Effective mass along ∇y from the ground state's density, in a base-centred orthorhombic lattice with space group Cccm

In the infinite continuum, H = −∇² + (∇²√ρ)/√ρ has ground state √ρ, where

ρ = 1 + 0.6 C₁ + 0.4 C₂ − 0.4 C₃
C₁ = cos x cos y
C₂ = cos 2x
C₃ = sin x sin y cos z

The coordinates are the phases of the reciprocal basis vectors, in which ∇² = ∂x² + 1.5∂y² + 2∂z². For small k along ∇y the lowest band is φ|k|². Bound φ = m/m*, which is also a mean-field condensate's superfluid fraction at this density.

Bounds are rounded outwards (lower ones down, upper ones up). Percentages come from the printed numbers.

For periodic u, the state √ρ exp(iκ(y + u)) has energy κ²J, where J = ⟨ρ|∇(y + u)|²⟩ is a mean over the cell. The best u is exact to order κ², so φ = min J/1.5. Subdividing the cell proves 0.19 ≤ ρ ≤ 2.01, so φ ≥ 0.19. By Cauchy–Schwarz, any conserved current also gives a lower bound. A uniform one gives φ ≥ 1/⟨1/ρ⟩ ≥ 0.80, and straight streamlines (Leggett) the mean of each line's harmonic mean, φ ≥ 0.88. At fixed y, ρ averages to 1, so no u(y) improves on φ ≤ 1.

Any u has a residual r = ∇·ρ∇(y + u), and correcting it would lower J by exactly ⟨r (−∇·ρ∇)⁻¹ r⟩. Replacing ρ there by its extremes puts the minimum between J − R/0.19 and J − R/2.01, where R = ⟨r (−∇²)⁻¹ r⟩. These ten waves are needed, with −∇²f = tf:

wave | t | mean square
f₁ = cos x sin y | 2.5 | 1/4
f₂ = sin x cos y cos z | 4.5 | 1/8
f₃ = sin 2x cos z | 6 | 1/4
f₄ = sin 2y | 6 | 1/2
f₅ = cos 2x sin 2y | 10 | 1/4
f₆ = cos 3x sin y | 10.5 | 1/4
f₇ = sin 2x cos 2y cos z | 12 | 1/8
f₈ = sin 3x cos y cos z | 12.5 | 1/8
f₉ = sin 2y cos 2z | 14 | 1/4
f₁₀ = cos 2x sin 2y cos 2z | 18 | 1/8

∇y·∇C₁ = −1.5 f₁, ∇y·∇C₂ = 0 and ∇y·∇C₃ = 1.5 f₂. So u = 0 has r = −0.9 f₁ − 0.6 f₂ and R = 0.9²×(1/4)/2.5 + 0.6²×(1/8)/4.5 ≈ 0.09100, giving 0.680 ≤ φ ≤ 0.970, which gains nothing from below. Next vary u in f₁ and f₂.

−∇·(C₁∇f₁) = (3/4) f₄ + (5/4) f₅
−∇·(C₂∇f₁) = (1/4) f₁ + (9/4) f₆
−∇·(C₃∇f₁) = (1/2) f₃ − (5/4) f₇
−∇·(C₁∇f₂) = f₃ + (7/4) f₇
−∇·(C₂∇f₂) = −(5/4) f₂ + (13/4) f₈
−∇·(C₃∇f₂) = (3/8) f₄ − (5/8) f₅ + (7/8) f₉ − (9/8) f₁₀

With coefficients c₁ and c₂, J = 1.5 + 0.45 c₁ + 0.15 c₂ + 0.65 c₁² + 0.5 c₂². Near its minimum, u = −0.35 f₁ − 0.15 f₂ has J ≈ 1.4109 and
r = 0.01 f₁ + 0.02 f₃ + 0.135 f₄ + 0.3 f₅ + 0.315 f₆ + 0.3325 f₇ + 0.195 f₈ − 0.0525 f₉ + 0.0675 f₁₀.
Then R ≈ 0.00777 (its largest parts being 30% from f₆, 29% from f₅ and 20% from f₄), so 0.913 ≤ φ ≤ 0.939. The best u has the symmetry of ∇y·∇ρ, and all such waves up to a cutoff give:

symmetrized waves in u | J/1.5 ≤ | φ ≥ | φ ≤ | width/(1 − φ) | time
2 with t ≤ 4.5 | 0.941 | 0.913 | 0.939 | 40% | 0.8 ms
5 with t ≤ 10 | 0.939 | 0.924 | 0.938 | 22% | 0.7 ms
11 with t ≤ 14.5 | 0.9359 | 0.9331 | 0.9356 | 3.9% | 0.9 ms
26 with t ≤ 28 | 0.93530 | 0.93479 | 0.93525 | 0.71% | 0.9 ms
58 with t ≤ 48 | 0.935183 | 0.935099 | 0.935175 | 0.12% | 1 ms
129 with t ≤ 84.5 | 0.935164 | 0.935148 | 0.935162 | 0.022% | 2 ms
285 with t ≤ 144.5 | 0.93515933 | 0.93515856 | 0.93515926 | 0.0011% | 5 ms

So 1.06933657 ≤ m*/m ≤ 1.06933738. Second order in ρ − 1 gives 1 − 0.09100/1.5, which is provably too high, by about 6.4% of 1 − φ. Along ∇x, φ lies in [0.8767, 0.8768], so that direction is heavier. Along ∇z, φ lies in [0.9890, 0.9891], so that direction is lighter.

Changing the modulation gives:

ρ | second order | certified φ
1 + 0.3 C₁ + 0.2 C₂ − 0.2 C₃ | 0.9848 | [0.9846, 0.9847]
1 − 0.3 C₁ − 0.2 C₂ + 0.2 C₃ | 0.9848 | [0.9842, 0.9843]
1 + 0.4 C₂ − 0.4 C₃ | 0.9933 | [0.9920, 0.9921]
1 + 0.6 C₁ − 0.4 C₃ | 0.9393 | [0.9353, 0.9354]
1 + 0.6 C₁ + 0.4 C₂ | 0.9460 | [0.9442, 0.9443]